Forces and potentials from energy bounds for ¹A₁ and ³B₂ in BeH₂⁴⁺ (isosceles triangle with apex angle 90°, R = 2 bohr)

Two electrons move in the continuum around fixed nuclei: H(1) and H(2) are each a distance R from Be, at an angle of 90°, where R = 2. In atomic units Ĥ = h₁ + h₂ + 1/r₁₂, with h = −∇²/2 − 1/r_H(1) − 4/r_Be − 1/r_H(2). Energies omit the nuclear repulsion, 2·4/2 + 1/2.828 ≈ 4.354. The point group is C2v, with H(1) at (0, 1.41, −0.94), Be at (0, 0, 0.47) and H(2) at (0, −1.41, −0.94). In each of the sectors ¹A₁ (totally symmetric) and ³B₂ (transforming like y), the levels are E₀ ≤ E₁ ≤ …, with each multiplet counted once. What does an enclosure of E₀ prove about the exact state?

Bounds are rounded outwards (lower ones and ρ down, upper ones up), and the factor 2λ + 2c − s is rounded up. Relative widths come from the printed numbers.

Certified lower bounds on the levels of h include −9.005 (1a₁), −3.322 (2a₁), −3.120 (1b₂), −2.777 (3a₁), −2.185 (2b₂) and −1.573 (3b₂). Their sums bound the levels of Ĥ, as the repulsion is positive. Bazley's projection, 1/r₁₂ ≥ (Q r₁₂ Q)⁻¹ with Q spanned by the pairs of 45 orbitals, restores part of it:

sector | some low configurations without repulsion | Bazley's E₀ ≥ | Bazley's E₁ ≥
¹A₁ | (1a₁)² −18.010, 1a₁ 2a₁ −12.327, 1a₁ 3a₁ −11.782 | −15.814 | −11.526
³B₂ | 1a₁ 1b₂ −12.125, 1a₁ 2b₂ −11.190, 1a₁ 3b₂ −10.578 | −11.358 | −10.584

A normalized ψ of K correlated Gaussians has λ = ⟨Ĥ⟩ and r = (Ĥ − λ)ψ. Even with half its kinetic energy, h is certified to stay above −18.5. So with T the electrons' kinetic energy and any s > 0, Ĥ + c ≥ (T + s)/2 for c = 37 + s/2. Given ρ ≤ E₁ and μ ≥ ⟨r|(Ĥ + c)⁻¹|r⟩, the weighted Temple inequality bounds λ − E₀ by ε = μ(ρ + c)/(ρ − λ). Where Bazley's bound on E₀ is closer, ε is the distance to that. The part χ of ψ orthogonal to the exact state lies above ρ and has ⟨χ|Ĥ − E₀|χ⟩ ≤ ε, so ‖χ‖² ≤ b = ε/(ρ − λ) and ⟨χ|T|χ⟩ ≤ τ = 2ε + (2λ + 2c − s)b. By hydrogen's inequality ⟨χ|1/r|χ⟩ ≤ ‖χ‖‖∇χ‖, its 1/r₁₂ is at most √(bτ), and its Σ1/r over both electrons twice that. For an operator A ≥ 0, √⟨A⟩ obeys the triangle inequality, so the exact mean lies between the two values (√⟨ψ|A|ψ⟩ ± √⟨χ|A|χ⟩)², once the larger is divided by 1 − b. Each step is rounded outwards, with μ covering the rounding of λ, and each ± has one more unit in its last digit for the rounding of the root before it.

¹A₁ has ρ = −11.526, s = 10 and c = 42. Some smaller bases give:

K | λ | μ | ε | b | τ | √(T in ψ) ± √τ | exact T
16 | −15.6581 | 0.00211 | 0.0156 | 0.00378 | 0.193 | 3.694 ± 0.441 | [10.5, 17.2]
32 | −15.65901 | 0.000167 | 0.00124 | 0.000301 | 0.0154 | 3.694 ± 0.126 | [12.7, 14.6]
64 | −15.6590666 | 8.24×10⁻⁶ | 0.0000608 | 1.48×10⁻⁵ | 0.000754 | 3.6938 ± 0.0276 | [13.44, 13.85]

At K = 128 (11 s), λ = −15.65906940 and μ = 1.03×10⁻⁶. Rounding up, ε = 0.00000760, b = 0.00000760/4.13306940 = 1.84×10⁻⁶, τ = 2·0.00000760 + 42.69·1.84×10⁻⁶ = 9.38×10⁻⁵ and √(bτ) = 1.32×10⁻⁵.

A | mean in ψ | its root ± √(bound in χ) | exact mean | relative width
T | 13.644479 | 3.69384 ± 0.00970 | [13.57, 13.72] | 1.1%
1/r₁₂ | 2.189211 | 1.47960 ± 0.00365 | [2.178, 2.201] | 1.1%
Σ1/r_H(1) | 1.003557 | 1.00178 ± 0.00515 | [0.993, 1.014] | 2.1%
Σ1/r_Be | 7.371411 | 2.71503 ± 0.00515 | [7.343, 7.400] | 0.77%

³B₂ has ρ = −10.584, s = 10 and c = 42. Some smaller bases give:

K | λ | μ | ε | b | τ | √(T in ψ) ± √τ | exact T
32 | −11.3482 | 0.00122 | 0.0098 | 0.0129 | 0.682 | 3.042 ± 0.827 | [4, 16]
64 | −11.34869 | 9.35×10⁻⁵ | 0.00385 | 0.00504 | 0.267 | 3.042 ± 0.518 | [6.3, 12.8]
128 | −11.348726 | 1.31×10⁻⁵ | 0.000539 | 0.000705 | 0.0373 | 3.042 ± 0.195 | [8.1, 10.5]

At K = 256 (49 s), λ = −11.348730 and μ = 3.16×10⁻⁶. Rounding up, ε = 0.000130, b = 0.000130/0.764730 = 0.000170, τ = 2·0.000130 + 51.31·0.000170 = 0.00899 and √(bτ) = 0.00124.

A | mean in ψ | its root ± √(bound in χ) | exact mean | relative width
T | 9.25246 | 3.0418 ± 0.0950 | [8.6, 9.9] | 14%
1/r₁₂ | 0.69547 | 0.8339 ± 0.0354 | [0.63, 0.76] | 19%
Σ1/r_H(1) | 1.21469 | 1.1021 ± 0.0499 | [1.10, 1.33] | 19%
Σ1/r_Be | 4.71682 | 2.1718 ± 0.0499 | [4.50, 4.94] | 9.3%

The total energy E is E₀ ∈ [λ − ε, λ] plus the centres' own [4.3535, 4.3536]. The virial theorem gives the force on a uniform stretch, −R dE/dR = E + ⟨T⟩:

state | E | E + ⟨T⟩ | dE/dR | the frame tends to
¹A₁ | [−11.3056, −11.3054] | [2.2644, 2.4146] | [−1.208, −1.132] | expand
³B₂ | [−6.9954, −6.9951] | [1.6046, 2.9049] | [−1.46, −0.80] | expand

The exact means are ordered as follows.
T: ³B₂ < ¹A₁
1/r₁₂: ³B₂ < ¹A₁
Σ1/r_H(1): ¹A₁ < ³B₂
Σ1/r_Be: ³B₂ < ¹A₁